Eleven strictly correlated electrons in a dome-shaped dot with a Gaussian core

In the continuous plane, eleven electrons have a density ρ that is the sum of a part ∝ exp(−r²), holding 1, and a part ∝ (1 − r²/100)² for r < 10, holding 10. Pairs at distance d repel with w = 1/d. V is the least mean repulsion of any plan, a joint distribution of the 11 positions with density ρ.

Bounds on V and on integrals are rounded outwards (lower ones down, upper ones up), and percentages come from the printed numbers unless stated otherwise. The tangent's constant term is rounded down.

For a closed-form bound, project each position stereographically to a unit vector X in three dimensions, with r = 3.2 on the equator. Then 1/d = cc′/|X − X′| for c² = 6.4/(10.24 + r²). By its tangent in |X − X′|² near 1.5², 1/|X − X′| is at least 0.7037 + 0.2963 X·X′. The pair sums are squares of Σc and ΣcX less self-terms, and a mean square is at least the squared mean. With ∫ρc ≥ 5.538, ∫ρc² ≤ 3.042 and |∫ρcX| ≥ 0.22, this gives V ≥ ½[0.7037(5.538² − 3.042) + 0.2963(0.22² − 3.042)] ≥ 9.2.

Upper bounds. The mean number N(r) within r is 1, 2, … at r = 1.05, 1.89, 2.68, 3.35, 3.96, 4.54, 5.13, 5.75, 6.44, 7.32. Cut ρ into 2200 thin annuli of equal weight, deal them into 200 equally likely configurations, optimize each one's angles and rotate it at random. Placing electrons at N(r) = t, 1 + t, 2 + t, … for 0 < t < 1 gives V ≤ 10.2755, the zigzag t, 2 − t, 2 + t, 4 − t, 4 + t, … gives 10.2242, and annealing the deal gives 10.2156 (7 s).

Lower bounds. Suppose w ≥ g = u(r) + u(r′) + Σ_{l≤L} K_l(r, r′) cos lθ at all radii and mutual angles θ, where each kernel K_l is positive semidefinite. Summed over all pairs and self-pairs, its term is a sum of squared multipole moments, which average at least those of ρ (zero for l > 0). So V ≥ 10∫ρu + ½∬ρρK₀ − ½Σ∫ρK_l(r, r). A semidefinite program finds g in 20 radial splines, and interval arithmetic checks it everywhere, lowering it slightly where needed. Gaps to the best plan are relative to its repulsion:
L | unknowns | V ≥ | gap | time | g at r = r′ = 4.3
0 | 210 | 7.6678 | 25% | 3 s | 0.116
1 | 420 | 9.4383 | 7.6% | 6 s | 0.163 + 0.066 cos θ
2 | 630 | 9.9696 | 2.4% | 5 s | 0.190 + 0.105 cos θ + 0.031 cos 2θ
3 | 840 | 10.1460 | 0.68% | 6 s | 0.207 + 0.130 cos θ + 0.049 cos 2θ + 0.015 cos 3θ
4 | 1050 | 10.1962 | 0.19% | 7 s | 0.217 + 0.145 cos θ + 0.062 cos 2θ + 0.024 cos 3θ + 0.006 cos 4θ
6 | 1470 | 10.2050 | 0.10% | 11 s | 0.222 + 0.152 cos θ + 0.067 cos 2θ + 0.028 cos 3θ + 0.010 cos 4θ + 0.002 cos 5θ
8 | 1890 | 10.2054 | 0.10% | 14 s | 0.221 + 0.152 cos θ + 0.067 cos 2θ + 0.028 cos 3θ + 0.010 cos 4θ + 0.002 cos 5θ
Terms of g under 0.0005 in size are left out.

So 10.2054 ≤ V ≤ 10.2156. What follows is uncertified. In the best plan, multipole fluctuations account for 8% of the unrounded gap (l = 0), 10% (l = 1), 10% (l = 2), 3% (l = 3), 4% (l = 4), 4% (l = 5) and 3% (l = 6). The rest is any other l, w − g on the plan's pairs, and discretization.

The bound's derivative approximates the Kantorovich potential v = δV/δρ; a trap −v would balance the repulsion. The last three columns are averages over the best plan, for an electron at r and for the count within r:
r | N(r) | ρ | v − v(8.5) | r² × outward force | distance to nearest neighbour | count's variance
0.4 | 0.20 | 0.37 | 1.89 | 0.03 | 2.2 | 0.16
0.75 | 0.60 | 0.28 | 1.82 | 0.14 | 2.1 | 0.24
1.6 | 1.67 | 0.12 | 1.58 | 0.81 | 2.2 | 0.27
2.5 | 2.76 | 0.085 | 1.30 | 1.83 | 2.6 | 0.18
3.3 | 3.92 | 0.076 | 1.08 | 2.95 | 3.0 | 0.32
3.9 | 4.90 | 0.069 | 0.922 | 3.94 | 3.3 | 1.10
4.6 | 6.10 | 0.059 | 0.742 | 5.31 | 3.6 | 0.17
5.2 | 7.12 | 0.051 | 0.598 | 6.29 | 4.0 | 0.59
5.9 | 8.23 | 0.041 | 0.442 | 7.34 | 4.2 | 0.45
6.7 | 9.33 | 0.029 | 0.283 | 8.27 | 4.5 | 0.64
7.8 | 10.40 | 0.015 | 0.0987 | 9.16 | 5.2 | 0.24
8.5 | 10.79 | 0.0074 | 0 | 9.58 | 5.4 | 0.17

How closely the rounded series for g follow w at r = r′ = 4.3 (rounded and not yet lowered, they can slightly exceed it):
θ | w | L = 1 | L = 2 | L = 4 | L = 8
15° | 0.891 | 0.227 | 0.318 | 0.431 | 0.451
30° | 0.449 | 0.220 | 0.296 | 0.371 | 0.379
45° | 0.304 | 0.210 | 0.264 | 0.297 | 0.297
60° | 0.233 | 0.196 | 0.227 | 0.232 | 0.232
75° | 0.191 | 0.180 | 0.190 | 0.187 | 0.189
90° | 0.164 | 0.163 | 0.159 | 0.161 | 0.164
105° | 0.147 | 0.146 | 0.136 | 0.146 | 0.147
120° | 0.134 | 0.130 | 0.122 | 0.135 | 0.134
150° | 0.120 | 0.106 | 0.115 | 0.119 | 0.120
180° | 0.116 | 0.097 | 0.116 | 0.116 | 0.116

Each program's dual is a relaxed pair distribution. In any plan 11 + 2⟨Σ_{i<j} cos lθ⟩ is a mean square, but these distributions need to keep it nonnegative only for l ≤ L:
l | L = 1 | L = 2 | L = 4 | L = 8 | plan
1 | 0.1 | 0.2 | 0.4 | 0.4 | 0.4
2 | −90 | 1.5 | 0.6 | 0.6 | 0.7
3 | 38 | −78 | 2.9 | 2.6 | 2.7
4 | 99 | 47 | 7 | 8 | 9
5 | −29 | 15 | −27 | 1.8 | 1.8
6 | −56 | 74 | 50 | 11 | 9

Some of the plan's configurations, as radii and angles from the outermost, with their repulsion before rounding:
7.3 at 0°, 6.5 at 147°, 6.4 at 64°, 5.9 at 268°, 5.4 at 212°, 3.9 at 319°, 3.3 at 102°, 2.8 at 24°, 2.5 at 172°, 1.9 at 260°, 0.29 at 61°: repulsion 10.2
7.7 at 0°, 7.3 at 80°, 6.6 at 273°, 5.5 at 153°, 5.1 at 210°, 3.7 at 325°, 3.5 at 34°, 3.1 at 101°, 2.4 at 261°, 1.6 at 175°, 0.51 at 9°: repulsion 10.1
8.0 at 0°, 7.1 at 88°, 6.9 at 270°, 5.1 at 152°, 5.0 at 208°, 3.9 at 325°, 3.8 at 34°, 2.8 at 99°, 2.6 at 262°, 1.3 at 178°, 0.68 at 2°: repulsion 10.1
9.0 at 0°, 6.1 at 133°, 6.1 at 228°, 4.7 at 278°, 4.7 at 83°, 4.2 at 181°, 4.0 at 32°, 3.9 at 330°, 1.6 at 125°, 1.6 at 237°, 0.83 at 2°: repulsion 10.3
8.3 at 0°, 6.2 at 150°, 6.0 at 206°, 4.9 at 306°, 4.9 at 53°, 4.4 at 254°, 4.2 at 105°, 3.0 at 359°, 2.2 at 178°, 1.1 at 277°, 0.98 at 77°: repulsion 10.3